Electron capture from hydrogen (n = 3) into N⁶⁺ (n = 14)

An electron in ℝ³ has H = −½Δ − 7/r_A − 1/r_B in atomic units, with A and B fixed R apart. In ξ = (r_A+r_B)/R and η = (r_B−r_A)/R, the level 14qπ of NH⁷⁺ has axial angular momentum m = 1, one node in ξ and 11 nodes in η, and 15rπ has one more in η (the names are those of the united atom). How close do their energies E come for 65 ≤ R ≤ 90?

Bounds are rounded outwards (lower ones down, upper ones up). Percentages and the tables' bounds on the gap come from the printed numbers.

A's n = 14 parabolic state with n₁ = 1, n₂ = 11 has E ≈ −1/8 − 1/R − 30/R² − 810/R³, and B's n = 3 state with n₂ = 0 has E ≈ −1/18 − 7/R + 63/(2R²) + 63/R³. To order 1/R these uncertified curves meet at 6/(5/72) = 86.4, and with all their terms at 71.6. Their combinations have 11 + 0 = 11 or 12 nodes in η.

With E = −2p²/R², 2r_Ar_B(H−E) is the sum of X = −∂(ξ²−1)∂ + 1/(ξ²−1) + p²(ξ²−1) − 8Rξ on ξ > 1 and Y = −∂(1−η²)∂ + 1/(1−η²) + p²(1−η²) − 6Rη on |η| < 1. Both levels use X's second eigenvalue α, with Y's twelfth or 13th β. Those never coincide, so 14qπ and 15rπ can't cross. As α + β grows with p and vanishes at a level, the level is above a trial energy exactly when α + β > 0 there. On Laguerre and Legendre series, X and Y are diagonal plus a sum of squares. Dropping the squares beyond a cut gives exact floors under α and β, and zeroing the coefficients beyond it gives ceilings.
At R = 71.3 and p = 19.44, 14qπ has α ≤ −474.2 and β ≤ 473.8, so α + β ≤ −0.4, and 15rπ has α ≥ −474.3 and β ≥ 474.7, so α + β ≥ 0.4. In Y, 377.9(1−η²) − 427.8η crests at η = −0.57 with the value 499.0, 25.2 above 14qπ's β ≈ 473.8, so the electron has to tunnel from B to A.

At 71.3, cuts at N Laguerre and L Legendre terms give:
N | L | 14qπ | 15rπ | apart by at least | time
3 | 23 | [−0.307, −0.146] | [−0.251, −0.134] | overlap | 10 ms
4 | 26 | [−0.194, −0.148] | [−0.191, −0.142] | overlap | 20 ms
4 | 29 | [−0.1541, −0.1485] | [−0.1535, −0.1469] | overlap | 20 ms
5 | 32 | [−0.14928, −0.14884] | [−0.14864, −0.14833] | 0.0002 | 20 ms
6 | 35 | [−0.148914, −0.148906] | [−0.148401, −0.148394] | 0.000505 | 20 ms
7 | 38 | [−0.148909, −0.148908] | [−0.148396, −0.148395] | 0.000512 | 20 ms

From 65 to 90 the two trade places. The last column has each one's probability (uncertified) of being on B's side of the crest in Y's potential.
R | 14qπ | 15rπ | gap ≤ | on B
65 | [−0.1575, −0.1574] | [−0.1529, −0.1528] | 0.0047 | 0.95, 0.07
70 | [−0.1505, −0.1504] | [−0.1494, −0.1493] | 0.0012 | 0.88, 0.12
71 | [−0.14921, −0.14920] | [−0.14865, −0.14864] | 0.00057 | 0.62, 0.38
71.3 | [−0.1489081, −0.1489080] | [−0.1483951, −0.1483950] | 0.000514 | 0.43, 0.57
71.8 | [−0.14851, −0.14850] | [−0.14789, −0.14788] | 0.00063 | 0.17, 0.83
73 | [−0.1478, −0.1477] | [−0.1465, −0.1464] | 0.0014 | 0.02, 0.98
90 | [−0.142, −0.141] | [−0.130, −0.129] | 0.013 | <0.01, >0.99

A table says nothing between its rows, but the product RE falls as R grows, by the virial theorem. So on a stretch [x, y] the gap is at least (y × 15rπ's floor at y − x × 14qπ's ceiling at x)/y. For instance,
on [83.2, 90], (83.2×0.143 − 90×0.13)/90 ≥ 0.00219;
on [79, 83.2], (79×0.1449 − 83.2×0.1358)/83.2 ≥ 0.00178;
on [76.3, 79], (76.3×0.1461 − 79×0.1399)/79 ≥ 0.00120;
on [71.35, 71.49], (71.35×0.14886 − 71.49×0.14822)/71.49 ≥ 0.000348;
on [71.21, 71.35], (71.21×0.14899 − 71.35×0.14835)/71.35 ≥ 0.000347;
on [71.06, 71.21], (71.06×0.14914 − 71.21×0.14848)/71.21 ≥ 0.000345;
on [65.8, 67.8], (65.8×0.1562 − 67.8×0.1509)/67.8 ≥ 0.000692;
on [65, 65.8], (65×0.1574 − 65.8×0.1523)/65.8 ≥ 0.00318.
22 stretches prove a gap of at least 0.000300, 41 stretches (1.4 s) prove 0.000470, and 86 stretches (2.8 s) prove 0.000505. So the least gap is in [0.000505, 0.000514], which fixes it to 1.8%; its top end is 0.93% of hydrogen's n = 3 binding energy.

The slopes of the two series differ by 6/R² − 123/R³ − 2619/R⁴ = 0.000740 at R = 71.3. With that, Landau–Zener theory (no bound) gives even odds of capture in one passage at the radial speed π(0.000514)²/(2 ln 2 × 0.000740) = 0.00081.